Enclosing the natural occupation numbers of BeBr⁻

BeBr⁻ has a bond of 2.18 Å, with z pointing from Be to Br. Ĥ is the Coulomb Hamiltonian of 10 electrons (30 more are frozen) in 8 orbitals: 8σ² 9σ² 4π⁴ 10σ² of Hartree–Fock (RHF) in aug-cc-pVDZ, and the span of their 3 most occupied MP2 natural virtuals. Its rounded integrals define a finite-basis problem, not the continuum one. Energies are in mEh, with totals counted from E(RHF) = −2587.065 Eh. The Fock levels are 8σ −806 (89% on Br), 9σ −304 (83% on Br), 4π −241 (96% on Br), 10σ −53 (95% on Be), 5π 367 (96% on Be) and 11σ 579. Percentages are uncertified weights of orbitals on atoms and, below, of vectors in excitations i → a of the RHF determinant (only the largest are listed).

ψ is the lowest of 328 ¹A₁ states (in C₂v), and n₁ ≥ … ≥ n₈ are the eigenvalues of its spin-summed one-electron density matrix. Given sharp floors L under its energy and β under the next level, bound them from the energies E and occupations of trial states φ: Ritz vectors in the Hartree–Fock determinant's Krylov spaces. Bounds are rounded outwards. Widths are taken from the printed bounds; other table entries, intermediate steps and diagnostics use unrounded values.

As an exception, sums of occupations come from their rounded bounds. The margin (±) from Weyl's inequality is rounded up.

The second ¹A₁ level (94% 4π → 5π), rounded down, is β = 320. A verified Cholesky factorization of Ĥ − β plus a rank-one term proves that only ψ lies below it (this step needs the whole matrix, and is not timed below). A converged Temple bound gives L ≈ −32.7023. By Eckart, the angle between φ and ψ has sin²θ ≤ (E − L)/(β − L). Half of any orbital's occupation is a probability, sin²α, and no measurement separates two states by more than their angle, so α moves by at most θ. By min–max this holds for each n_k.

Krylov 4 lies 0.57309 above L, so θ ≤ arcsin √(0.57309/352.702) ≈ 0.04033. Its n₆ = 0.0224 has α = 0.1060, so ψ's lies between 2 sin²(0.1060 − θ) and 2 sin²(0.1060 + θ), in [0.008, 0.043]. Its n₅ = 1.9755 has α = 1.4598, so ψ's lies between 2 sin²(1.4598 − θ) and 2 sin²(1.4598 + θ), in [1.954, 1.991]. Weyl's inequality with the trace distance gives only n₆ = 0.0224 ± 0.0807, which does not even prove it positive. The last column divides by the uncertified true n₆ = 0.0228.
φ | dimension | ms to find φ | E − L | θ ≤ | true θ (uncertified) | n₅ of φ | of ψ | n₆ of φ | of ψ | width/n₆
RHF | 1 | <0.1 | 32.7 | 0.310 | 0.18 | 2 | [1.814, 2] | 0 | [0, 0.186] | 8.2
Krylov 2 | 2 | 0.5 | 4.48 | 0.114 | 0.077 | 1.9806 | [1.911, 2] | 0.0207 | [0, 0.091] | 4.0
Krylov 4 | 4 | 0.9 | 0.573 | 0.0404 | 0.029 | 1.9755 | [1.954, 1.991] | 0.0224 | [0.008, 0.043] | 1.5
Krylov 6 | 6 | 1 | 0.0457 | 0.0114 | 0.0081 | 1.9732 | [1.967, 1.979] | 0.0227 | [0.0180, 0.0278] | 0.43
Krylov 8 | 8 | 2 | 0.00592 | 0.00410 | 0.0030 | 1.9729 | [1.9709, 1.9748] | 0.0228 | [0.0211, 0.0247] | 0.16
Krylov 12 | 12 | 2 | 6.17×10⁻⁵ | 0.000419 | 0.00032 | 1.9733 | [1.97312, 1.97351] | 0.0228 | [0.02263, 0.02300] | 0.016

With Krylov 12's θ ≤ 0.000419:
occupation | φ's natural orbital | in φ | α | in ψ
n₁ | 100% 8σ | 1.99928 | 1.55177 | [1.999243, 1.999308]
n₂, n₃ | 100% 4π | 1.99019 | 1.50071 | [1.99007, 1.99031]
n₄ | 56% 9σ | 1.98085 | 1.47279 | [1.98068, 1.98102]
n₅ | 56% 10σ | 1.97332 | 1.45503 | [1.97312, 1.97351]
n₆, n₇ | 100% 5π | 0.02281 | 0.10701 | [0.02263, 0.02300]
n₈ | 100% 11σ | 0.02055 | 0.10153 | [0.02037, 0.02072]

The weak occupations, from n₆ on, add up to [0.0656, 0.0668], while 10 less the others gives [0.0655, 0.0669]. Between 0.02 and 1.98, a common rule for choosing active orbitals, lie n₅ to n₈, and provably no others. Lowering L by 0.1 would widen n₆ to [0.016, 0.031], by 1 to [0.005, 0.051] and by 10 to [0, 0.147].

Varying Be–Br, with new orbitals, Krylov 12 gives:
Be–Br | E − L | β − L | θ ≤ | n₅ of φ | of ψ | n₆ of φ | of ψ
1.90 Å | 0.00114 | 234 | 0.00221 | 1.9393 (10σ) | [1.9377, 1.9408] | 0.0471 (11σ) | [0.0457, 0.0485]
2.18 Å | 6.17×10⁻⁵ | 353 | 0.000419 | 1.9733 (10σ) | [1.97312, 1.97351] | 0.0228 (5π) | [0.02263, 0.02300]
2.60 Å | 0.000167 | 327 | 0.000715 | 1.9662 (10σ) | [1.96579, 1.96653] | 0.0238 (5π) | [0.02345, 0.02408]
2.90 Å | 0.000199 | 316 | 0.000795 | 1.9630 (10σ) | [1.96256, 1.96343] | 0.0232 (5π) | [0.02288, 0.02357]
3.50 Å | 0.000131 | 307 | 0.000655 | 1.9565 (10σ) | [1.95612, 1.95689] | 0.0232 (5π) | [0.02294, 0.02351]